Sums of squares for a spin-½ chain with YIY and XZ terms

Each site n ∈ ℤ has a spin ½, with Pauli matrices Xₙ, Yₙ, Zₙ, and

H = Σₙ [YₙYₙ₊₂ + 0.5 XₙZₙ₊₁].

Bound the ground-state energy per site, e, by writing H as a constant plus squares.

Bounds are rounded outwards (lower ones down, upper ones up). Gaps come from the printed numbers, unless stated otherwise.

Term by term, e ≥ −1.5. Anticommuting terms do better, with a term shared among its translates where that helps: (Y₁Y₃ + 0.25X₁Z₂ + 0.25X₂Z₃)² = 1.125, so e ≥ −√1.125 ≥ −1.061.

A square A†A has a nonnegative mean, and a Pauli string's lies in [−1, 1]. Write ≃ for equality once summed over translates.
A = 4 + X₁Z₂ + X₂Z₃ + 4Y₁Y₃ has A†A = 34 + 8X₁Z₂ + 8X₂Z₃ + 32Y₁Y₃ ≃ 34 + 16X₁Z₂ + 32Y₁Y₃.
The summand of H is then ≃ 0.03125 A†A − 1.0625, so e ≥ −1.0625. That does no better than the anticommuting sets.

Matrix-product states of bond dimension χ give e ≤ −0.99999 (χ = 2), −1.03106 (χ = 4) and −1.03120 (χ = 8 to 32). The best product state found has −1.00000, which puts the correlation energy at about 0.03120. Gaps to −1.03120 below are fractions of that.

A semidefinite program finds the best squares built from all strings, of limited length, in a window of sites, with leftover terms of H bounded by their size:

most factors | most sites spanned | window | strings | e ≥ | gap | time
1 | 1 | 4 | 13 | −1.5 | 15× | 0.01 s
1 | 1 | 12 | 37 | −1.5 | 15× | 0.01 s
2 | 2 | 4 | 40 | −1.061 | 96% | 0.01 s
2 | 2 | 10 | 112 | −1.0412 | 32% | 0.03 s
2 | 3 | 6 | 100 | −1.046 | 47% | 0.03 s
3 | 3 | 4 | 112 | −1.061 | 96% | 0.02 s
3 | 3 | 6 | 208 | −1.0350 | 12% | 0.07 s
2 | 3 | 10 | 184 | −1.0412 | 32% | 0.07 s
3 | 3 | 8 | 304 | −1.0324 | 3.8% | 0.2 s
3 | 3 | 12 | 496 | −1.03208 | 2.8% | 1 s
3 | 4 | 6 | 397 | −1.0350 | 12% | 0.2 s
4 | 4 | 6 | 640 | −1.0350 | 12% | 0.7 s
4 | 4 | 8 | 1024 | −1.03187 | 2.1% | 7 s

So −1.03187 ≤ e ≤ −1.03120. The lower bound comes from the row (4, 4, 8), by a separate certificate that is not printed. The row (3, 3, 8) falls from −1.0324 to −1.0326 when the squares may not use YₙYₙ₊₂ anywhere and −1.0326 without the identity. Dropping YₙYₙ₊₁, Zₙ, Xₙ, YₙZₙ₊₁, XₙYₙ₊₁ or YₙZₙ₊₁Yₙ₊₂ alone widens its unrounded gap by under 6%. Other strings, which it uses no more than these, were not tested.

uncertified mean | best row's optimum | trial state
YₙYₙ₊₂ | −0.967 | −0.969
XₙZₙ₊₁ | −0.130 | −0.125